An electron in a hexagonal nanocrystal with 13 facets

In nm, the crystal is cut out by z ≥ −7, x + z ≤ 9 and 2x − z ≤ 12, with their images under rotations by 60° about z. Bound the lowest eigenvalue λ of the continuum −∇² with hard walls, and the confinement energy 38.1λ/m meV for an effective mass of m = 0.2 electron masses.

Bounds are rounded outwards (lower ones down, upper ones up). Gaps, percentages and energies in meV come from the printed bounds.

facet | copies | corners | area | distance from (0, 0, 1/2) | copies×area/distance
z = −7 | 1 | (−5/2, −5√3/6, −7), (0, −5√3/3, −7), (5/2, −5√3/6, −7), (5/2, 5√3/6, −7), (0, 5√3/3, −7), (−5/2, 5√3/6, −7) | 25√3/2 | 15/2 | 5√3/3
x + z = 9 | 6 | (7, −7√3/3, 2), (7, 7√3/3, 2), (0, 0, 9) | 49√6/3 | 17√2/4 | 392√3/17
2x − z = 12 | 6 | (5/2, −5√3/6, −7), (5/2, 5√3/6, −7), (7, 7√3/3, 2), (7, −7√3/3, 2) | 57√15/4 | 5√5/2 | 171√3/5

The volume is 125√3/4 + 833√3/3 + 1425√3/4 = 3991√3/6, and a ball of that volume has a lower level (Faber–Krahn), so λ ≥ 0.2333. A trial state that is constant on scaled copies of the surface gives λ ≤ π²Σ(area/distance)/(3×volume) ≈ π²×102.06/(3×1152.1), at most 0.2915.

The section at height z has the area S = 72√3 + 12√3 z + √3 z²/2 for −7 ≤ z ≤ 2 and 162√3 − 36√3 z + 2√3 z² for 2 ≤ z ≤ 9. By Faber–Krahn in the plane it costs at least V = (2.4048255…)²π/S, so the lowest level of −f″ + Vf is a lower bound. With each slab's least V, integrate −f″ + Vf = 0.205f downwards from f(9) = 0:

down to z | largest S | V ≥ | −f′/f
8 | 3.464 | 5.24 | 2.29
7 | 13.86 | 1.31 | 1.15
6 | 31.18 | 0.582 | 0.734
5 | 55.43 | 0.327 | 0.499
4 | 86.60 | 0.209 | 0.336
3 | 124.7 | 0.145 | 0.204
2 | 169.7 | 0.107 | 0.085
1 | 169.7 | 0.107 | −0.015
0 | 146.4 | 0.124 | −0.10
−1 | 124.7 | 0.145 | −0.179
−2 | 104.8 | 0.173 | −0.258
−3 | 86.60 | 0.209 | −0.343
−4 | 70.148 | 0.259 | −0.436
−5 | 55.43 | 0.327 | −0.549
−6 | 42.44 | 0.428 | −0.700
−7 | 31.18 | 0.582 | −0.967

With no node, λ ≥ 0.205. Among states even under x → −x and y → −y, Liu's Crouzeix–Raviart bound (8944 faces) puts the first two levels above 0.231 and 0.42. Given the second, Lehmann–Goerisch turns each Ritz upper bound into a lower one, here with polynomials on 57 tetrahedra:

degree | functions | lower | upper | gap/upper | time
2 | 72 | 0.242 | 0.256 | 5.5% | 10 ms
3 | 246 | 0.24964 | 0.25045 | 0.32% | 40 ms
4 | 588 | 0.25005 | 0.25020 | 0.060% | 70 ms
6 | 2004 | 0.250133 | 0.250152 | 0.0076% | 0.4 s

With 0.250133 ≤ λ ≤ 0.250152, the energy is 47.6503 to 47.6540 meV, of which Faber–Krahn proves 93% and the slices 82%. The lowest level that is odd under x → −x lies in [0.51319, 0.51378], by the same method, so it is 50.10 to 50.23 meV higher.